Casimir inequalities for a spin-(½, 1) Heisenberg strip with two sites, one square and four pentagons per cell

Each cell n ∈ ℤ has spins aₙ and bₙ of lengths ½ and 1 (ħ = 1), and

H = Σₙ [aₙ·aₙ₊₁ + aₙ·bₙ₊₁ + bₙ·aₙ₊₂ + bₙ·bₙ₊₂].

Bound the ground-state energy per cell, e, in exact rationals by adding angular momenta.

Bounds are rounded outwards (lower ones down, upper ones up), but a fraction's decimal after ≈ is rounded to the nearest. The gap and percentages come from the printed bounds, and the one after “at most” is rounded up.

Averaged over n, let x = ⟨aₙ·aₙ₊₁⟩, y = ⟨aₙ·bₙ₊₁ + bₙ·aₙ₊₂⟩/2 and z = ⟨bₙ·bₙ₊₂⟩, so that e = x + 2y + z. A block here is two groups of spins, with one coupling inside each and one between them. The pairs in a group of total length A add up to [A(A + 1) − Σs(s + 1)]/2, and groups of lengths A ≥ B have a scalar product in [−B(A + 1), AB]. A block's lowest level, averaged over its images under the lattice's symmetries, is a linear inequality on the means, and a linear program combines these.

Single bonds give x ≥ −3/4, y ≥ −1 and z ≥ −2, so e ≥ −3/4 − 2 − 2 = −19/4 = −4.75.

Blocks of three spins:
- a₁·(a₂ + b₂) ≥ −½×(3/2 + 1), so x + y ≥ −5/4 (the last optimum had −7/4).
- a₃·(b₁ + b₄) ≥ −½×(2 + 1), so y ≥ −3/4 (was −1).
- b₃·(b₁ + b₅) ≥ −1×(2 + 1), so z ≥ −3/2 (was −2).
Then e = (x + y) + y + z ≥ −5/4 − 3/4 − 3/2 = −7/2 = −3.5. An optimal point is x = −1/2, y = −3/4, z = −3/2.

Blocks of four spins:
- a₂·(a₁ + a₃ + b₃) ≥ −½×(2 + 1), so 2x + y ≥ −3/2 (was −7/4).
- a₃·(b₁ + a₂ + b₄) ≥ −½×(5/2 + 1), so x + 2y ≥ −7/4 (was −2).
- b₃·(b₁ + a₂ + b₅) ≥ −1×(5/2 + 1), so y + 2z ≥ −7/2 (was −15/4).
Then e = (1/6)(2x + y) + (2/3)(x + 2y) + (1/2)(y + 2z) ≥ −1/4 − 7/6 − 7/4 = −19/6 ≈ −3.1667. An optimal point is x = −5/12, y = −2/3, z = −17/12.

Blocks of five spins:
- a₃·(b₁ + a₂ + a₄ + b₄) ≥ −½×(3 + 1), so x + y ≥ −1 (was −13/12).
- b₃·(b₁ + a₂ + a₅ + b₅) ≥ −1×(3 + 1), so y + z ≥ −2 (was −25/12).
Then e = (x + y) + (y + z) ≥ −1 − 2 = −3. An optimal point is x = −1/2, y = −1/2, z = −3/2. Such blocks of six gain nothing in x, y and z alone.

Bring in the uncoupled p = ⟨aₙ·bₙ + bₙ·aₙ₊₁⟩/2, q = ⟨aₙ·aₙ₊₃⟩, r = ⟨aₙ·bₙ₊₃ + bₙ·aₙ₊₄⟩/2 and t = ⟨bₙ·bₙ₊₄⟩, which must cancel in the end:
- With a₁ + a₂ of length 0 or 1, −b₁·(a₁ + a₂) + a₁·a₂ is at least 0 − 3/4 = −3/4 or −1 + 1/4 = −3/4, so x − 2p ≥ −3/4.
- With b₁ + a₂ + a₅ + b₅ of length 0, 1, 2 or 3, 3 b₃·(b₁ + a₂ + a₅ + b₅) + b₁·a₂ + b₁·a₅ + b₁·b₅ + a₂·a₅ + a₂·b₅ + a₅·b₅ is at least 0 − 11/4 = −11/4, −6 − 7/4 = −31/4, −9 + 1/4 = −35/4 or −12 + 13/4 = −35/4, so 6y + 6z + 2p + q + 2r + t ≥ −35/4.
- With b₁ + a₂ and a₅ + b₅ of lengths (½, ½), (½, 3/2), (3/2, ½) or (3/2, 3/2), −3 (b₁ + a₂)·(a₅ + b₅) + b₁·a₂ + 3 a₅·b₅ is at least −3/4 − 1 − 3 = −19/4, −9/4 − 1 + 3/2 = −7/4, −9/4 + 1/2 − 3 = −19/4 or −27/4 + 1/2 + 3/2 = −19/4, so 4p − 3q − 6r − 3t ≥ −19/4.
Then e = (4/9)(x + y) + (5/18)(x + 2y) + (5/18)(x − 2p) + (1/6)(6y + 6z + 2p + q + 2r + t) + (1/18)(4p − 3q − 6r − 3t) ≥ −4/9 − 35/72 − 5/24 − 35/24 − 19/72 = −103/36 ≈ −2.8611. An optimal point is x = −1/4, y = −3/4, z = −10/9, p = 1/4, q = 1/4, r = 1/3, t = 1.

All two-group blocks of up to six among nine consecutive spins (ordered a₁, b₁, a₂, …), with 12 unknowns, give e ≥ −2.6948 from 12 inequalities, a separate certificate that is not printed. The uncoupled p, q, r and t were picked with hindsight, by trying subsets of the means in this program's certificate.

From above, take products of blocks in which two groups at full length are coupled to their least total spin. The projection theorem gives the moments, and a bond between blocks has their product. Periods of 1, 2, 3 and 4 cells were searched.
- Single spins, repeated every four cells: point a₁, b₁, a₂, a₄, b₄ up and b₂, a₃, b₃ down. Then x = (2×1/4 − 2×1/4)/4 = 0, y = (−6×1/2 + 2×1/2)/8 = −1/4 and z = −1, so e ≤ −3/2 = −1.5.
- Pairs: nothing lower was found.
- Up to four spins, repeated every four cells: couple a₁ + a₄ + b₄ (spin 2) with b₂ to total spin 1, pointing up, so that, for example, ⟨a₁·b₂⟩ = −3/4, ⟨b₂·b₄⟩ = −3/2, ⟨aᶻ₁⟩ = 3/8, ⟨bᶻ₄⟩ = 3/4 and ⟨bᶻ₂⟩ = −1/2; couple b₁ + a₂ (spin 3/2) with a₃ + b₃ (spin 3/2) to a singlet, so that, for example, ⟨b₁·b₃⟩ = −5/3, ⟨a₂·a₃⟩ = −5/12 and ⟨b₁·a₃⟩ = −5/6. Then x = (2×0 − 5/12 + 9/64)/4 = −53/768, y = (−2×3/4 − 2×5/6 + 4×0)/8 = −19/48 and z = (−5/3 − 3/2 + 0 − 3/8)/4 = −85/96, so e ≤ −447/256 ≈ −1.7461.

Numerically, weighted clusters of 10 spins certify e ≥ −2.716 (0.8 s for the best cluster tried), and a matrix-product state of bond dimension 32 certifies e ≤ −2.371 (2 s). The gap between the rational bounds −2.6948 (from all two-group blocks) and −447/256 is 0.949, about 40% of |e| ≈ 2.371. By the numerical bounds, the rational lower bound's own error is at most 35% of that gap.

The matrix-product state has x = −0.1095, y = −0.5868, z = −1.0888, p = 0.2825, q = 0.1416, r = 0.3779 and t = 0.4452 (uncertified). Its excess over −103/36, which includes its own error, is the sum of each inequality's slack times its multiplier:

inequality | slack | multiplier | product
x + y ≥ −1 | 0.3037 | 4/9 | 0.1350
x + 2y ≥ −7/4 | 0.4669 | 5/18 | 0.1297
x − 2p ≥ −3/4 | 0.0755 | 5/18 | 0.0210
6y + 6z + 2p + q + 2r + t ≥ −35/4 | 0.6040 | 1/6 | 0.1007
4p − 3q − 6r − 3t ≥ −19/4 | 1.8522 | 1/18 | 0.1029

These products, from the rounded means, add up to 0.4893.

With coupling J on the z bonds, e = x + 2y + Jz. Leaving out the uncoupled pairs, the inequalities above give:

J | optimal x, y, z | e ≥
0 to 1 | −1/4, −3/4, −5/4 | −7/4 − (5/4)J
1 to 4 | −1/2, −1/2, −3/2 | −3/2 − (3/2)J